Free energy of the three-state Potts antiferromagnet on a two-dimensional net with coordination 5 and 6

The infinite net has sites A, B, C and D in each cell (x,y). The bonds are A–B, A–C, A–C(0,−1), A–D, A–D(0,−1), B–C(1,0), B–C(1,−1), B–D, B–D(0,−1), C–D, C–D(−1,0) and their translates, where a bare letter means cell 0. Each site has one of the colours a, b, c, and δᵢⱼ is 1 for equal colours and 0 otherwise. The Boltzmann weight has a factor (3/5)^δᵢⱼ for each bond. Z sums these weights on a box of N sites with free boundaries. Bound p = lim (ln Z)/N, which is −βf per site.

Bounds are rounded outwards (lower ones down, upper ones up). Gaps and percentages come from the printed numbers.

The best product state found is uniform. By Gibbs–Bogoliubov, p is at least any state's entropy plus its mean log weight, here ln 3 + (11/12) ln(3/5), so p ≥ 0.6303.

Order the sites by y, then x, then letter, and write the weight as a product of one factor W per site, which depends on that site and on a few earlier ones, its shield. Summing over the last site turns its W into a number R(shield), and so on backwards, so each site multiplies Z by between min R and max R. Moving a positive factor from some sites in one W to their translates in another leaves p unchanged, and can make R more even. Each site is numbered 0, and its shield 1, 2, … is the first k of its list, but always includes those before the semicolon, with which it interacts.
A: D(0,−1), C(0,−1); D(−1,0), C(1,−1), B(−1,0), D(1,−1), C(−1,0), C(2,−1)
B: A, C(1,−1), D(0,−1); D(1,−1), D(−1,0), B(−1,0), C(2,−1), D(2,−1)
C: A, D(−1,0), B(−1,0); B, C(−1,0), D(1,−1), C(1,−1), D(−2,0)
D: C, B, A; D(1,−1), C(1,−1), C(2,−1), D(−1,0), C(−1,0)
Shield states are listed up to permuting the colours.

With nothing moved, only the sites that interact with site 0 matter.
A: W = (3/5)^(δ₀₁ + δ₀₂), so R(aa) = 9/25 + 2 = 59/25, R(ab) = 2×3/5 + 1 = 11/5.
B: W = (3/5)^(δ₀₁ + δ₀₂ + δ₀₃), so R(aaa) = 27/125 + 2 = 277/125, R(aab) = R(aba) = R(abb) = 9/25 + 3/5 + 1 = 49/25, R(abc) = 3×3/5 = 9/5.
C: W = (3/5)^(δ₀₁ + δ₀₂ + δ₀₃), so R(aaa) = 27/125 + 2 = 277/125, R(aab) = R(aba) = R(abb) = 9/25 + 3/5 + 1 = 49/25, R(abc) = 3×3/5 = 9/5.
D: W = (3/5)^(δ₀₁ + δ₀₂ + δ₀₃), so R(aaa) = 27/125 + 2 = 277/125, R(aab) = R(aba) = R(abb) = 9/25 + 3/5 + 1 = 49/25, R(abc) = 3×3/5 = 9/5.
Hence 11/5 × 9/5 × 9/5 × 9/5 ≤ e^(4p) ≤ 59/25 × 277/125 × 277/125 × 277/125, and 0.637 ≤ p ≤ 0.812.

At k = 2, move factors from 1,2 of A to 0,1 of D; 1,3 of B to 0,1 of A; 2,3 of B to 0,2 of C; 2,3 of C to 0,2 of D; 2,3 of D to 0,1 of B and 1,3 of D to 0,1 of C.
A: W = (3/5)^(δ₀₁ + δ₀₂) · (14/15)^δ₁₂ · (26/25)^δ₀₁, so R(aa) = 0.3494 + 2×0.9333 = 2.216, R(ab) = 0.624 + 0.600 + 1 = 2.224.
B: W = (3/5)^(δ₀₁ + δ₀₂ + δ₀₃) · (25/26)^δ₁₃ · (11/12)^δ₂₃ · (14/13)^δ₀₁, so R(aaa) = 0.2050 + 2×0.8814 ≈ 1.968, R(aab) = 0.388 + 0.600 + 1 = 1.988, R(aba) = 0.3728 + 0.5769 + 0.9615 ≈ 1.911, R(abb) = 0.592 + 0.330 + 0.917 = 1.839, R(abc) = 0.646 + 2×0.600 = 1.846.
C: W = (3/5)^(δ₀₁ + δ₀₂ + δ₀₃) · (12/11)^δ₀₂ · (9/10)^δ₂₃ · (13/12)^δ₀₁, so R(aaa) = 0.230 + 2×0.900 = 2.030, R(aab) = 0.425 + 0.600 + 1 = 2.025, R(aba) = 0.390 + 0.655 + 1 = 2.045, R(abb) = 0.585 + 0.353 + 0.900 = 1.838, R(abc) = 0.650 + 0.655 + 0.600 = 1.905.
D: W = (3/5)^(δ₀₁ + δ₀₂ + δ₀₃) · (15/14)^δ₀₁ · (10/9)^δ₀₂ · (13/14)^δ₂₃ · (12/13)^δ₁₃, so R(aaa) = 54/245 + 2×6/7 = 474/245, R(aab) = 3/7 + 3/5 + 1 = 71/35, R(aba) = 162/455 + 8/13 + 12/13 = 862/455, R(abb) = 117/196 + 13/35 + 13/14 = 1859/980, R(abc) = 9/14 + 2/3 + 3/5 = 401/210.
Hence, rounding outwards, 2.216 × 1.838 × 1.838 × 862/455 ≤ e^(4p) ≤ 2.224 × 1.988 × 2.045 × 71/35, and 0.663 ≤ p ≤ 0.728.

At k = 5, move factors from 1,2 of A to 0,1 of D; 1,2 of B to 0,4 of A; 1,3 of B to 0,1 of A; 2,3 of B to 0,2 of C; 2,3 of C to 0,2 of D; 2,3 of D to 0,1 of B; 1,2 of D to 0,4 of C and 1,3 of D to 0,1 of C.
A: W = (3/5)^(δ₀₁ + δ₀₂) · (16/17)^δ₁₂ · (16/15)^(δ₀₁ + δ₀₄). The 41 sums run from R(aaaaa) = 0.386 + 2×0.941 = 2.268 to R(abaca) = 0.640 + 0.600 + 1.067 = 2.307.
B: W = (3/5)^(δ₀₁ + δ₀₂ + δ₀₃) · (15/16)^(δ₁₂ + δ₁₃) · (14/15)^δ₂₃ · (18/17)^δ₀₁. The 41 sums run from R(aaaaa) = 0.188 + 2×0.820 = 1.828 to R(abbaa) = 0.593 + 0.336 + 0.933 = 1.862.
C: W = (3/5)^(δ₀₁ + δ₀₂ + δ₀₃) · (15/14)^δ₀₂ · (19/21)^δ₂₃ · (20/19)^δ₀₄ · (16/15)^δ₀₁. The 41 sums run from R(abbba) = 0.579 + 0.367 + 0.905 = 1.851 to R(aaaba) = 0.223 + 0.952 + 0.905 = 2.080.
D: W = (3/5)^(δ₀₁ + δ₀₂ + δ₀₃) · (17/16)^δ₀₁ · (21/19)^δ₀₂ · (17/18)^δ₂₃ · (19/20)^δ₁₂ · (15/16)^δ₁₃. The 41 sums run from R(aaaaa) = 0.2134 + 2×0.8411 ≈ 1.896 to R(abbaa) = 0.602 + 0.376 + 0.944 = 1.922.
Hence, rounding outwards, 2.267 × 1.828 × 1.851 × 1.895 ≤ e^(4p) ≤ 2.307 × 1.863 × 2.081 × 1.923, and 0.669 ≤ p ≤ 0.712.

Next, arbitrary moved factors are optimized for each side separately, the lower one by a local search. The upper bound is then the Markov entropy decomposition, which replaces the entropy per site by that of a site given its shield. Gaps are relative to Δ = p − 0.6304, the gain over uniformly random states, which is 0.0653 at the midpoint of the best bounds.
k | shield states | p ≥ | p ≤ | gap/Δ | time
2 | 17 | 0.673 | 0.724 | 78% | 0.08 s
3 | 20 | 0.677 | 0.724 | 72% | 0.07 s
4 | 56 | 0.685 | 0.707 | 34% | 0.1 s
5 | 164 | 0.6934 | 0.6976 | 6.4% | 0.1 s
6 | 488 | 0.6950 | 0.6967 | 2.6% | 0.2 s
7 | 1,460 | 0.69549 | 0.69585 | 0.55% | 1 s
8 | 4,376 | 0.69560 | 0.69575 | 0.23% | 6 s

The Bethe approximation, 0.7051, lies 14% of Δ above the best upper bound. At k = 6, the upper bound is 0.812 with nothing moved, no better with one-site factors, 0.6998 with pairs and 0.6967 with triples, as with all factors.

The local distribution that attains the k = 8 upper bound has, uncertified, ⟨δᵢⱼ⟩ = 0.248, against 0.333 in the product state. With the weight (3/5)^(δᵢⱼ) changed to w^(δᵢⱼ), w = 10/17 gives p ≤ 0.68233 and w = 153/250 gives p ≤ 0.70931. As p is convex in ln w, with slope (11/4)⟨δᵢⱼ⟩, chords to p ≥ 0.69560 prove 0.2436 ≤ ⟨δᵢⱼ⟩ ≤ 0.2518, averaged over bonds. For the entropy s = p − (11/4)⟨δᵢⱼ⟩ ln(3/5) that means 1.037 ≤ s ≤ 1.050, out of ln 3 = 1.099.